Bounds on the spread of a π₂ hole in 2-fluorofuran

2-Fluorofuran, C₄H₃FO, is the planar ring O–C(F)–CH–CH–CH, numbered 1 to 5 in that order, with F6 on C2. The ring atoms lie on a circle in the yz plane, with z pointing from its centre to O1 and numbers increasing from +z towards +y, and outside bonds are radial. It has O1–C2 = 1.32, C2–C3 = 1.37, C3–C4 = 1.44, C4–C5 = 1.37, C5–O1 = 1.36, C2–F6 = 1.31 and C–H = 1.09 Å. Ĥ is the Coulomb Hamiltonian of 8 π electrons (36 more are frozen) in 6 orbitals: π₁² π₂² π₃² π₄² of Hartree–Fock (RHF) in cc-pVDZ, and the 2 virtual π combinations closest to the STO-3G space. Its rounded integrals define a finite-basis problem, not the continuum one. Energies are in eV, with totals counted from E(RHF) = −327.485 Eh. The Fock levels are π₁ −20.09 (69% on F6), π₂ −17.49 (55% on O1), π₃ −11.00 (37% on C4), π₄ −8.70 (36% on C5), π₅ 6.66 (33% on C2) and π₆ 9.26. Percentages are uncertified weights of orbitals on atoms and, below, of vectors in excitations i → a of the RHF determinant (only the largest are listed).

ψ is the lowest of 105 ¹A′ states (in Cs). An electron is suddenly removed from π₂. Bound the probability F(t) that the ion is left less than t above ψ, from k Lanczos steps on the normalized hole state. Their diagonal and off-diagonal elements a_k and b_k are fixed by its first 2k energy moments (ψ comes from an untimed, verified diagonalization). Bounds are rounded outwards. Widths are taken from the printed bounds; other table entries, intermediate steps and diagnostics use unrounded values.

The π₂ spin orbital has occupation 0.9961, and its hole spreads over 210 ²A″ states with mean a₁ = 17.487, against Koopmans' 17.49. The variance, b₁² = 4.349², is 31% π₂ π₃ → π₅, 14% π₁ π₂ → π₅ and 11% π₂² → π₅. By Cantelli, F(9) ≤ 4.349²/(4.349² + 8.487²) ≈ 0.208 and F(33) ≥ 15.513²/(4.349² + 15.513²) ≈ 0.927.

With a₂ = 34.924 and b₂ = 10.702, the orthonormal polynomials at t = 21 are p₁ = 3.513/4.349 = 0.8078 and p₂ = (−13.924×0.8078 − 4.349)/10.702 = −1.4574. So a line at 21 can hold at most 1/(1 + 0.8078² + 1.4574²) ≈ 0.265. It does so when the Lanczos matrix is extended to 3×3 with the diagonal element 21 − 10.702×0.8078/(−1.4574) ≈ 26.9, which gives the rounded weights 0.7154 at 15.5, 0.2647 at 21 and 0.0198 at 42.9. By the Chebyshev–Markov–Stieltjes inequalities, its weight below t, without and with that line, encloses the true one: F(21) is in [0.715, 0.981]. No gap is needed.

The chain goes on with (a, b) = (36.0, 14.0), (41.2, 14.6), …, and 32 steps take 4 ms. The table bounds F(t), and its last row the most that any cell of a fine partition of the energy axis can hold:
t | k = 1 | k = 2 | k = 4 | k = 8 | k = 16 | k = 32
9 | [0, 0.208] | [0, 0.043] | [0, 0.006] | [0, 0.001] | [0, 0.001] | [0, 0.001]
13 | [0, 0.485] | [0, 0.201] | [0, 0.072] | [0, 0.032] | [0.001, 0.006] | [0.001, 0.002]
15 | [0, 0.754] | [0, 0.569] | [0, 0.458] | [0, 0.434] | [0.006, 0.390] | [0.337, 0.339]
17 | [0, 0.988] | [0.024, 0.968] | [0.199, 0.922] | [0.256, 0.898] | [0.336, 0.846] | [0.413, 0.829]
19 | [0.107, 1] | [0.470, 0.977] | [0.608, 0.957] | [0.678, 0.943] | [0.784, 0.921] | [0.834, 0.873]
21 | [0.394, 1] | [0.715, 0.981] | [0.757, 0.972] | [0.829, 0.957] | [0.872, 0.944] | [0.918, 0.931]
25 | [0.749, 1] | [0.862, 0.988] | [0.887, 0.981] | [0.913, 0.973] | [0.933, 0.961] | [0.949, 0.956]
33 | [0.927, 1] | [0.932, 1] | [0.955, 0.993] | [0.963, 0.989] | [0.973, 0.984] | [0.976, 0.983]
any one line | ≤ 1 | ≤ 0.97 | ≤ 0.87 | ≤ 0.72 | ≤ 0.52 | ≤ 0.49

Diagonalization (uncertified) finds the main lines 0.34 at 14.86 (50% π₄² → π₅), 0.40 at 16.94 (37% π₂ hole), 0.092 at 17.13 (38% π₄² → π₆) and 0.062 at 20.12 (38% π₃ π₄ → π₆). The widest interval left, at t = 17, is 0.06 eV from the line at 16.94. At k = 32, the moments prove that no state of the ion holds half of the π₂ hole, so the orbital picture fails for it.

For each hole, the same bounds on F at a window's two ends bound the weight in it:
hole | occupation | a₁ | b₁ | k | heaviest Ritz line | window | weight in it
π₁ | 0.998 | 19.99 | 3.89 | 32 | 0.700 at 18.78 | 17 to 21 | [0.886, 0.902]
π₂ | 0.996 | 17.49 | 4.35 | 32 | 0.472 at 16.96 | 15 to 19 | [0.496, 0.536]
π₃ | 0.979 | 11.45 | 3.26 | 32 | 0.935 at 10.71 | 9 to 13 | [0.934, 0.935]
π₄ | 0.964 | 9.41 | 2.61 | 32 | 0.958 at 8.92 | 7 to 11 | [0.959, 0.960]